Thermal correlation of the spin-½ Heisenberg antiferromagnet on the chain of linked triangles at T = 5

The infinite chain of linked triangles has sites A, B and C in each cell (x). With a bare letter meaning cell 0, the bonds of type 1 are the translates of A–B, A–C and B–C; those of type 2 are the translates of A–C(−1). Each site has Pauli matrices σ = (X, Y, Z), and H is the sum of σᵢ·σⱼ over bonds of type 1 and (1/4) σᵢ·σⱼ over bonds of type 2. Bound ⟨Z₁Z₂⟩, where spin 1 is on A and spin 2 is on B, in any equilibrium state at temperature T = 5 that has all of H's symmetries.

Bounds are rounded outwards (lower ones down, upper ones up), unless marked "about". Gaps come from the printed numbers.

In equilibrium no local operator a can lower the free energy, which gives the energy–entropy balance ⟨a†[H,a]⟩/T ≥ ⟨a†a⟩ ln(⟨a†a⟩/⟨aa†⟩). The right side is convex, and so at least its tangent (1 + t)⟨a†a⟩ − c⟨aa†⟩ whenever c ≥ eᵗ.

Number the nearby sites 3 = C, 4 = C(−1). Then [H, Z₁] = −2iY₁X₂ + 2iX₁Y₂ − 2iY₁X₃ + 2iX₁Y₃ − (1/2)iY₁X₄ + (1/2)iX₁Y₄, and so on. Symmetry, with complex conjugation, reduces the averages needed below to m₁ = ⟨Z₁Z₂⟩, m₂ = ⟨Z₁Z₄⟩ and m₃ = ⟨Z₂Z₄⟩. Each inequality is scaled to whole numbers.

For a lower bound:
a = X₂ − X₁ − iY₁Z₂ + iZ₁Y₂ has ⟨a†a⟩ = 4 − 12m₁, ⟨aa†⟩ = 4 + 4m₁ and ⟨a†[H,a]⟩ = 16 − 48m₁ − 3m₂ + 3m₃, and with t = 1, c = 11/4 gives 31 + 127m₁ − 3m₂ + 3m₃ ≥ 0.
As no m exceeds 1 in size, m₁ ≥ −37/127, about −0.291.

For an upper bound:
a = X₂ has ⟨a†a⟩ = 1, ⟨aa†⟩ = 1 and ⟨a†[H,a]⟩ = −8m₁, and with t = 0, c = 1 gives −m₁ ≥ 0.
So m₁ ≤ 0.

Imposing this for every a on k connected sites, at 12 equally spaced t up to ±1.1, with stationarity and positive density matrices on k + 1 sites, is a semidefinite program. Gaps are relative to the size of a 14-site cluster's uncertified −0.18.
k | shapes of k sites | unknown averages | m₁ ≥ | m₁ ≤ | gap | time
1 | 2 | 3 | −1.000 | 0.004 | 558% | 0.1 s
2 | 3 | 5 | −0.252 | −0.115 | 76% | 0.3 s
3 | 3 | 29 | −0.189 | −0.168 | 12% | 1 s

At k = 3, the range is [−0.667, 0.334] without the balance inequalities, [−0.354, −0.166] with only the negative t, [−0.189, −0.115] with only the positive t, and [−0.203, −0.161] with four t up to ±0.9. Leaving out stationarity changes neither end by as much as 0.001. At other temperatures, with the t spaced to suit, it is [−0.051, −0.049] at T = 20, [−0.100, −0.095] at T = 10, [−0.317, −0.232] at T = 5/2 and [−0.438, −0.234] at T = 5/4.